Is Seidl's plan optimal for four electrons with a softened Coulomb repulsion?

On a continuous line, the unit cells from x = 0 to 8 have constant densities ρ = A 0.85, B 0.95, C 0.8, D 0.5, E 0.3, F 0.25, G 0.2, H 0.15. Pairs at distance d repel with w = 1/√(d² + 12.25). V is the least mean repulsion of any plan, a joint distribution of the 4 positions with density ρ.

Bounds on V are rounded outwards (lower ones down, upper ones up), and percentages come from the printed numbers. Numbers after “at least” are rounded down, and those after “within” up, as is the constant κ.

With ∫xρ = 10.75 and ∫x²ρ ≈ 44.33, the mean d² of a pair is at most (2/3)(44.33 − 115.56/4) ≈ 10.3, which would need a fixed centre of mass. As w is falling and convex in d², V ≥ 1.263.

The running totals of ρ are 0.85, 1.8, 2.6, 3.1, 3.4, 3.65, 3.85, 4. Seidl's plan puts particles where they reach t, t + 1, t + 2 and t + 3, for t uniform in (0, 1), moving linearly through
t | positions | repulsion, at the unrounded positions
0 | 0, 1.16, 2.25, 3.8 | 1.467
0.1 | 0.12, 1.26, 2.38, 4 | 1.459
0.4 | 0.47, 1.58, 2.75, 5 | 1.402
0.6 | 0.71, 1.79, 3, 5.8 | 1.355
0.65 | 0.76, 1.84, 3.1, 6 | 1.342
0.8 | 0.94, 2, 3.4, 6.75 | 1.296
0.85 | 1, 2.06, 3.5, 7 | 1.281
1 | 1.16, 2.25, 3.8, 8 | 1.224
Integrating over t gives V ≤ 1.368635. The plan would be optimal if w were convex in d, but w is concave below d ≈ 2.47. The tangent at d = 4.46 stays under w down to 0, and using it on that stretch makes w convex and gives V ≥ 1.321406. The two differ because neighbours come within 1.06.

A plan on cell centres becomes a continuous one, with the same distances, when all particles slide together across their cells. This one gives V ≤ 1.3699:
probability | cells | d | repulsion, rounded
0.25 | ABCF | 1, 2, 5, 1, 4, 3 | 0.27472 + 0.24807 + 0.16385 + 0.27472 + 0.18814 + 0.21693 = 1.36643
0.1 | ABDD | 1, 3, 3, 2, 2, 0 | 0.27472 + 0.21693 + 0.21693 + 0.24807 + 0.24807 + 0.28571 = 1.49043
0.3 | ABDE | 1, 3, 4, 2, 3, 1 | 0.27472 + 0.21693 + 0.18814 + 0.24807 + 0.21693 + 0.27472 = 1.41951
0.05 | ACCG | 2, 2, 6, 0, 4, 4 | 0.24807 + 0.24807 + 0.14396 + 0.28571 + 0.18814 + 0.18814 = 1.30209
0.15 | ACCH | 2, 2, 7, 0, 5, 5 | 0.24807 + 0.24807 + 0.12778 + 0.28571 + 0.16385 + 0.16385 = 1.23733
0.15 | BBCG | 0, 1, 5, 1, 5, 4 | 0.28571 + 0.27472 + 0.16385 + 0.27472 + 0.16385 + 0.18814 = 1.35099

For a lower bound, take any plan and round each coordinate up or down at random, independently and without bias, to a mesh of spacing h. That adds a variance of h²/6 on average, so if w″ ≤ κ the repulsion rises by at most κh²/6 for each pair, or κh² in all. Here w″ peaks at d² = 18.375, and κ = 0.00473 suffices. Whatever the plan, each cell's weight goes equally to its ends, giving node occupations m. So for any potential u on the nodes, the rounded plan costs at least the mesh bound, Σmu + min(repulsion − Σu), minimized over all their configurations. For h = 1, with an optimal u rounded:
x = 0, 1, 2, 3, 4, 5, 6, 7, 8: m = 0.425, 0.9, 0.875, 0.65, 0.4, 0.275, 0.225, 0.175, 0.075; u = 0.2416, 0.3156, 0.3518, 0.3408, 0.2915, 0.2094, 0.1296, 0.0604, 0
Rounded down, Σmu is 1.12998 and the minimum is 0.22481, with particles at 1, 1, 3 and 5.

Finer meshes, with upper bounds from sliding plans across cells of side h (the best of which stands for V in gap/V), give
h | nodes | mesh bound | κh², rounded up | V ≥ | V ≤ | gap/V | time
1 | 9 | 1.3547 | 0.0048 | 1.3499 | 1.3699 | 1.5% | 0.01 s
1/2 | 17 | 1.3603 | 0.0012 | 1.3591 | 1.3641 | 0.37% | 0.01 s
1/4 | 33 | 1.36204 | 0.00030 | 1.36174 | 1.36299 | 0.092% | 0.05 s
1/8 | 65 | 1.36244 | 0.00008 | 1.36236 | 1.36268 | 0.023% | 0.4 s
1/16 | 129 | 1.362545 | 0.000019 | 1.362526 | 1.362605 | 0.0058% | 9 s

In the finest mesh plan, particles can coincide, and the centre of mass has variance 0.12, against 0.32 in Seidl's. A particle's mean distance to its nearest neighbour, by its cell, is (uncertified)
cell | A | B | C | D | E | F | G | H
Seidl's plan | 1.11 | 1.10 | 1.13 | 1.43 | 1.94 | 2.59 | 3.20 | 3.85
mesh plan | 1.22 | 0.61 | 0.61 | 0.82 | 1.49 | 3.03 | 3.64 | 4.34

The best of these bounds are 1.362526 ≤ V ≤ 1.362605, so Seidl's plan is too high by at least 0.44%. Changing the range in w = 1/√(d² + s), and taking the better of the mesh h = 1/8 and the bounds from Seidl's plan:
s | V ≥ | V ≤ | Seidl's plan | which is
1 | 2.5345 | 2.5374 | 2.5374 | within 0.12%, but not proved optimal
4 | 1.92225 | 1.92329 | 1.92543 | too high by at least 0.11%
30.25 | 0.96648 | 0.96660 | 0.97090 | too high by at least 0.44%
110.25 | 0.548341 | 0.548366 | 0.549748 | too high by at least 0.25%